Four particles on a line with contact forces, of masses 2, 3, 2 and 3

In the 1D continuum (ħ = 1), four particles with masses 2, 3, 2 and 3 have
H = p₁²/4 + p₂²/6 + p₃²/4 + p₄²/6 − δ(x₁₂) − 2δ(x₁₃) − 4δ(x₂₃) − 2δ(x₂₄) − δ(x₃₄).
E is the bottom of the spectrum at zero total momentum, with no exchange symmetry imposed. Here xᵢⱼ = xᵢ − xⱼ.

Final and intermediate bounds are rounded outwards (lower ones down, upper ones up). Percentage gaps come from the printed bounds.

1. Pairs. If the momentum k is conjugate to a separation x, the lowest level of ak² − gδ(x) is −g²/(4a). A sum of such terms is at least the sum of their minima, and repulsions can be dropped. If each particle splits its kinetic energy equally among its attractive pairs, they get a = 13/72, 5/24, 5/36, 5/36, 1/6, and E ≥ −(1/(13/72) + 4/(5/24) + 16/(5/36) + 4/(5/36) + 1/(1/6))/4 = −5679/130 ≥ −43.69.

2. Local energy. The kinks of ψ = exp(−0.2(6|x₁₂| + 10|x₁₃| + 24|x₂₃| + 15|x₂₄| + 6|x₃₄|)) cancel every δ. With the particles in a given order, ψ decays along each gap at a rate that sums the coefficients across it. Let Q = Σ (change of rate at a particle)²/(its mass). With rates in units of 0.2, Hψ/ψ = −0.02Q. Up to symmetry the orders are
1234: rates 16, 49, 21; Q = 16²/2 + 33²/3 + 28²/2 + 21²/3 = 1030
1243: rates 16, 49, 40; Q = 16²/2 + 33²/3 + 9²/3 + 40²/2 = 1318
1324: rates 16, 36, 21; Q = 16²/2 + 20²/2 + 15²/3 + 21²/3 = 550
1342: rates 16, 36, 45; Q = 16²/2 + 20²/2 + 9²/3 + 45²/3 = 1030
1423: rates 16, 37, 40; Q = 16²/2 + 21²/3 + 3²/3 + 40²/2 = 1078
1432: rates 16, 37, 45; Q = 16²/2 + 21²/3 + 8²/2 + 45²/3 = 982
2134: rates 45, 49, 21; Q = 45²/3 + 4²/2 + 28²/2 + 21²/3 = 1222
2143: rates 45, 49, 40; Q = 45²/3 + 4²/2 + 9²/3 + 40²/2 = 1510
2314: rates 45, 37, 21; Q = 45²/3 + 8²/2 + 16²/2 + 21²/3 = 982
2413: rates 45, 36, 40; Q = 45²/3 + 9²/3 + 4²/2 + 40²/2 = 1510
3124: rates 40, 36, 21; Q = 40²/2 + 4²/2 + 15²/3 + 21²/3 = 1030
3214: rates 40, 37, 21; Q = 40²/2 + 3²/3 + 16²/2 + 21²/3 = 1078
By Barta's inequality a worst order, 2143, gives E ≥ −0.02·1510 = −30.2.

3. The same ψ as a trial state. An order's weight is its relative multiplicity (1 unless marked) over the product of its rates:
Σ weights = 1/16464 + 1/31360 + 1/12096 + 1/25920 + 1/23680 + 1/26640 + 1/46305 + 1/88200 + 1/34965 + 1/64800 + 1/30240 + 1/31080 ≤ 0.00043586,
Σ weights·Q = 1030/16464 + 1318/31360 + 550/12096 + 1030/25920 + 1078/23680 + 982/26640 + 1222/46305 + 1510/88200 + 982/34965 + 1510/64800 + 1030/30240 + 1078/31080 ≥ 0.43582,
so E ≤ −0.02·0.43582/0.00043586 ≤ −19.99.

Result: −30.2 ≤ E ≤ −19.99. Relative to the trial state's total binding, 19.99, the gaps are 119% (equal shares) and 51.1% (local energy). Orders equivalent to 2143 hold 2.6% of ψ², and those equivalent to 1324, with the largest weight, hold 19.0%.

The same argument bounds each pair of fragments. Their largest Q add up to one of these values, each shown for one split:
234 and 1: 39²/3 + 9²/3 + 30²/2 = 984
134 and 2: 10²/2 + 6²/3 + 16²/2 = 190
124 and 3: 6²/2 + 15²/3 + 21²/3 = 240
123 and 4: 30²/3 + 4²/2 + 34²/2 = 886
34 and 12: 6²/2 + 6²/3 + 6²/2 + 6²/3 = 60
24 and 13: 15²/3 + 15²/3 + 10²/2 + 10²/2 = 250
23 and 14: 24²/3 + 24²/2 = 480
So the break-up threshold is at least −0.02·984 = −19.68, and the cluster is bound by at least 0.31.

Second case. Four particles with masses 3, 2, 3 and 2 have
H = p₁²/6 + p₂²/4 + p₃²/6 + p₄²/4 − δ(x₁₂) − δ(x₁₃) − δ(x₁₄) − 4δ(x₂₃) − 2δ(x₂₄) + δ(x₃₄).

1. Pairs. If each particle splits its kinetic energy equally among its attractive pairs, they get a = 5/36, 5/36, 13/72, 1/6, 5/24, and E ≥ −(2/(5/36) + 1/(13/72) + 16/(1/6) + 4/(5/24))/4 = −2196/65 ≥ −33.79.

2. Local energy. The kinks of ψ = exp(−0.1(12|x₁₂| + 15|x₁₃| + 12|x₁₄| + 48|x₂₃| + 20|x₂₄| − 12|x₃₄|)) cancel every δ. With rates in units of 0.1, Hψ/ψ = −0.005Q. Up to symmetry the orders are
1234: rates 39, 95, 20; Q = 39²/3 + 56²/2 + 75²/3 + 20²/2 = 4150
1243: rates 39, 95, 51; Q = 39²/3 + 56²/2 + 44²/2 + 51²/3 = 3910
1324: rates 39, 60, 20; Q = 39²/3 + 21²/3 + 40²/2 + 20²/2 = 1654
1342: rates 39, 60, 80; Q = 39²/3 + 21²/3 + 20²/2 + 80²/2 = 4054
1423: rates 39, 35, 51; Q = 39²/3 + 4²/2 + 16²/2 + 51²/3 = 1510
1432: rates 39, 35, 80; Q = 39²/3 + 4²/2 + 45²/3 + 80²/2 = 4390
2134: rates 80, 95, 20; Q = 80²/2 + 15²/3 + 75²/3 + 20²/2 = 5350
2143: rates 80, 95, 51; Q = 80²/2 + 15²/3 + 44²/2 + 51²/3 = 5110
2314: rates 80, 35, 20; Q = 80²/2 + 45²/3 + 15²/3 + 20²/2 = 4150
2413: rates 80, 60, 51; Q = 80²/2 + 20²/2 + 9²/3 + 51²/3 = 4294
3124: rates 51, 60, 20; Q = 51²/3 + 9²/3 + 40²/2 + 20²/2 = 1894
3214: rates 51, 35, 20; Q = 51²/3 + 16²/2 + 15²/3 + 20²/2 = 1270
By Barta's inequality the worst order, 2134, gives E ≥ −0.005·5350 = −26.75.

3. The same ψ as a trial state.
Σ weights = 1/74100 + 1/188955 + 1/46800 + 1/187200 + 1/69615 + 1/109200 + 1/152000 + 1/387600 + 1/56000 + 1/244800 + 1/61200 + 1/35700 ≤ 0.00014448,
Σ weights·Q = 4150/74100 + 3910/188955 + 1654/46800 + 4054/187200 + 1510/69615 + 4390/109200 + 5350/152000 + 5110/387600 + 4150/56000 + 4294/244800 + 1894/61200 + 1270/35700 ≥ 0.40213,
so E ≤ −0.005·0.40213/0.00014448 ≤ −13.91.

Result: −26.75 ≤ E ≤ −13.91. Relative to the trial state's total binding, 13.91, the gaps are 143% (equal shares) and 92.3% (local energy). Orders equivalent to 2134 hold 4.6% of ψ², and those equivalent to 3214, with the largest weight, hold 19.4%.

The same argument bounds each pair of fragments. Their largest Q (0 for one without attraction) add up to one of these values, each shown for one split:
234 and 1: 68²/2 + 60²/3 + 8²/2 = 3544
134 and 2: 27²/3 + 24²/2 + 3²/3 = 534
124 and 3: 32²/2 + 32²/2 = 1024
123 and 4: 60²/2 + 3²/3 + 63²/3 = 3126
34 and 12: 12²/3 + 12²/2 = 120
24 and 13: 20²/2 + 20²/2 + 15²/3 + 15²/3 = 550
23 and 14: 48²/2 + 48²/3 + 12²/3 + 12²/2 = 2040
So the break-up threshold is at least −0.005·3544 = −17.72, which is too low for −13.91 to prove binding.

Third case. Four particles with masses 3, 3, 2 and 2 have
H = p₁²/6 + p₂²/6 + p₃²/4 + p₄²/4 − 6δ(x₁₂) + δ(x₁₃) − 6δ(x₁₄) − δ(x₂₃) − 2δ(x₂₄) − 6δ(x₃₄).

1. Pairs. If each particle splits its kinetic energy equally among its attractive pairs, they get a = 5/36, 1/6, 13/72, 5/36, 5/24, and E ≥ −(36/(5/36) + 36/(1/6) + 1/(13/72) + 4/(5/36) + 36/(5/24))/4 = −11088/65 ≥ −170.59.

2. Local energy. The kinks of ψ = exp(−0.6(15|x₁₂| − 2|x₁₃| + 12|x₁₄| + 2|x₂₃| + 4|x₂₄| + 10|x₃₄|)) cancel every δ. With rates in units of 0.6, Hψ/ψ = −0.18Q. Up to symmetry the orders are
1234: rates 25, 16, 26; Q = 25²/3 + 9²/3 + 10²/2 + 26²/2 = 1870/3
1243: rates 25, 16, 10; Q = 25²/3 + 9²/3 + 6²/2 + 10²/2 = 910/3
1324: rates 25, 39, 26; Q = 25²/3 + 14²/2 + 13²/3 + 26²/2 = 2102/3
1342: rates 25, 39, 21; Q = 25²/3 + 14²/2 + 18²/2 + 21²/3 = 1846/3
1423: rates 25, 27, 10; Q = 25²/3 + 2²/2 + 17²/3 + 10²/2 = 1070/3
1432: rates 25, 27, 21; Q = 25²/3 + 2²/2 + 6²/2 + 21²/3 = 1126/3
2134: rates 21, 16, 26; Q = 21²/3 + 5²/3 + 10²/2 + 26²/2 = 1630/3
2143: rates 21, 16, 10; Q = 21²/3 + 5²/3 + 6²/2 + 10²/2 = 670/3
2314: rates 21, 27, 26; Q = 21²/3 + 6²/2 + 1²/3 + 26²/2 = 1510/3
2413: rates 21, 39, 10; Q = 21²/3 + 18²/2 + 29²/3 + 10²/2 = 1918/3
3124: rates 10, 39, 26; Q = 10²/2 + 29²/3 + 13²/3 + 26²/2 = 2174/3
3214: rates 10, 27, 26; Q = 10²/2 + 17²/3 + 1²/3 + 26²/2 = 1454/3
By Barta's inequality the worst order, 3124, gives E ≥ −0.18·(2174/3) = −130.44.

3. The same ψ as a trial state.
Σ weights = 1/10400 + 1/4000 + 1/25350 + 1/20475 + 1/6750 + 1/14175 + 1/8736 + 1/3360 + 1/14742 + 1/8190 + 1/10140 + 1/7020 ≤ 0.0014963,
Σ weights·Q = (1870/3)/10400 + (910/3)/4000 + (2102/3)/25350 + (1846/3)/20475 + (1070/3)/6750 + (1126/3)/14175 + (1630/3)/8736 + (670/3)/3360 + (1510/3)/14742 + (1918/3)/8190 + (2174/3)/10140 + (1454/3)/7020 ≥ 0.65415,
so E ≤ −0.18·0.65415/0.0014963 ≤ −78.69.

Result: −130.44 ≤ E ≤ −78.69. Relative to the trial state's total binding, 78.69, the gaps are 117% (equal shares) and 65.8% (local energy). Orders equivalent to 3124 hold 6.6% of ψ², and those equivalent to 2143, with the largest weight, hold 19.9%.

The same argument bounds each pair of fragments. Their largest Q (0 for one without attraction) add up to one of these values, each shown for one split:
234 and 1: 12²/2 + 2²/3 + 14²/2 = 514/3
134 and 2: 10²/3 + 12²/2 + 22²/2 = 1042/3
124 and 3: 27²/3 + 11²/3 + 16²/2 = 1234/3
123 and 4: 17²/3 + 17²/3 = 578/3
34 and 12: 10²/2 + 10²/2 + 15²/3 + 15²/3 = 250
24 and 13: 4²/3 + 4²/2 = 40/3
23 and 14: 2²/3 + 2²/2 + 12²/3 + 12²/2 = 370/3
So the break-up threshold is at least −0.18·(1234/3) = −74.04, and the cluster is bound by at least 4.65.